Bounds on the magnetization of the ionic Hubbard model on the dimerized chain at n = 1

Spin-½ electrons move on an infinite one-dimensional lattice with sites A and B in each cell. Each cell's bonds, with the far end's cell offset in brackets, are of two types:
  α (strong): A–B, with t = 1
  β (weak): B–A(1), with t = 0.8
Each site has two bonds.

  H = −Σ_bonds t T_ij + Σ_sites [(U/2) q_i² + ε q_i],

with T_ij = Σ_σ (c†_iσ c_jσ + h.c.) and q_i = n_i − 1. Here U = 4; ε = −3 on A; ε = 3 on B. There is n = 1 electron per site. Let m be twice the total Sᶻ per site, and e(m) the lowest energy per site at that m. How large can m be in a ground state, with and without a field term −b m?

Bounds are rounded outwards (lower ones down, upper ones up), and the lines' intercepts down; a tiny safety margin can shift even round values. Percentages come from the printed numbers, and the percentage of saturation is rounded up.

Lower bounds come from Anderson's argument. In a symmetry-averaged state equivalent terms have equal means, so one cell of H − μ Σ q_i − 2bSᶻ has the same mean as any cluster operator h with the same total coefficient for each type of term. That mean is at least the lowest level of h over all particle numbers. The coefficients are optimized on the sites A0 B0 A1 B1, and then on A0 B0 A1 B1 A2 B2 A3, there with T_ij and S_i·S_j allowed on further pairs (S_i the spin at i), in 5 s a point. Sites are named by position, so B1 is site B of cell 1. Upper bounds are from matrix-product states of bond dimension up to 56. The gap between the two is given relative to the energy 0.5337 that the lowest trial state gains over uncorrelated sites, filled at random so as to minimize just the on-site terms. These have energy −1.0000.

At m = 1/4, with sites numbered from 1 as listed, the coefficients on four sites, at μ = 0 and b = 1.53, round to
  h = −0.5 T_12 − 0.5 T_34 − 0.8 T_23 + 0.32 q_1² + 1.68 q_3² + 1.68 q_2² + 0.32 q_4² − 0.75 q_1 − 2.25 q_3 + 2.26 q_2 + 0.74 q_4 − 0.94 Sᶻ_1 − 2.12 Sᶻ_3 − 2.12 Sᶻ_2 − 0.94 Sᶻ_4.
With 0, 1, 2, … electrons the lowest levels are about 4.00, −1.18, −2.89, −3.267, −3.296, −3.271, −2.89, −1.19, 4.00. The proved minimum gives e ≥ [−3.2956 + 1.53 × 0.5]/2 = −1.2653. A separate certificate, not shown, has less rounded coefficients, and its own minimum over all particle numbers gives −1.2636.

At m = 3/4, the coefficients on four sites, at μ = −0.004 and b = 1.755, round to
  h = −0.5 T_12 − 0.5 T_34 − 0.8 T_23 + 0.384 q_1² + 1.616 q_3² + 1.615 q_2² + 0.385 q_4² − 0.75 q_1 − 2.246 q_3 + 2.25 q_2 + 0.754 q_4 − 1.005 Sᶻ_1 − 2.505 Sᶻ_3 − 2.504 Sᶻ_2 − 1.006 Sᶻ_4.
The levels are about 3.99, −1.31, −3.13, −3.45, −3.510, −3.45, −3.12, −1.30, 4.01. The proved minimum gives e ≥ [−3.5101 + 1.755 × 1.5]/2 = −0.4388.

The table's other lower bounds, including all those on 7 sites, come from separate certificates that are not shown. Unless stated otherwise, what follows uses the better lower bound in each row. Full polarization is m = 1. Each certificate holds at every m, as a line of slope b below e(m).
m | lower bound, 4 sites | lower bound, 7 sites | upper bound | gap | the better bound's line
0 | −1.5621 | −1.5345 | −1.5337 | 0.15% | −1.5345
1/4 | −1.2636 | −1.2220 | −1.1993 | 4.3% | −1.5738 + 1.407m
1/3 | −1.1359 | −1.1011 | −1.0796 | 4.0% | −1.5975 + 1.489m
1/2 | −0.8775 | −0.8395 | −0.8262 | 2.5% | −1.6475 + 1.616m
2/3 | −0.5851 | −0.5659 | −0.5580 | 1.5% | −1.6806 + 1.672m
3/4 | −0.4388 | −0.4251 | −0.4202 | 0.92% | −1.7001 + 1.7m
The fully polarized state is a single product state, with e(1) = 0 exactly.

Without a field, no line may lie above a trial energy at the ground state's m. Here the state with m = 0 reaches −1.5337, so m ≤ (−1.5337 + 1.5738)/1.407 ≤ 0.03. That is 3% of saturation at most. By convexity and spin reversal e(0) is the minimum, so full polarization costs at least 0.0000 + 1.5337 = 1.5337 and at most 0.0000 + 1.5345 = 1.5345 per site. To beat the state with m = 3/4, saturation needs b ≥ (0.0000 + 0.4202)/0.25 ≥ 1.680.

In a field, m minimizes e − bm. A line a + sm and a trial value Φ of e − bm then require a + (s − b)m ≤ Φ.
  At b = 0.3 the state with m = 0 reaches −1.5337, so m ≤ (−1.5337 + 1.5738)/(1.407 − 0.3) ≤ 0.04.
  At b = 0.7 the state with m = 0 reaches −1.5337, so m ≤ (−1.5337 + 1.5738)/(1.407 − 0.7) ≤ 0.06.
  At b = 1 the state with m = 0 reaches −1.5337, so m ≤ (−1.5337 + 1.5738)/(1.407 − 1) ≤ 0.10.
  At b = 1.4 the state with m = 1/4 reaches −1.5493, so m ≥ (−1.5493 + 1.5345)/(0 − 1.4) ≥ 0.01 and m ≤ (−1.5493 + 1.6475)/(1.616 − 1.4) ≤ 0.46.

Convexity also brackets the field that holds a given m between chords:
  m = 1/4: b ≥ (−1.2220 + 1.5337)/0.25 ≥ 1.24 and b ≤ (−0.8262 + 1.2220)/0.25 ≤ 1.59
  m = 1/3: b ≥ (−1.1011 + 1.5337)/(1/3) ≥ 1.29 and b ≤ (−0.5580 + 1.1011)/(1/3) ≤ 1.63
  m = 1/2: b ≥ (−0.8395 + 1.0796)/(1/6) ≥ 1.44 and b ≤ (−0.4202 + 0.8395)/0.25 ≤ 1.68
  m = 2/3: b ≥ (−0.5659 + 0.8262)/(1/6) ≥ 1.56 and b ≤ (0.0000 + 0.5659)/(1/3) ≤ 1.70
  m = 3/4: b ≥ (−0.4251 + 0.8262)/0.25 ≥ 1.60 and b ≤ (0.0000 + 0.4251)/0.25 ≤ 1.71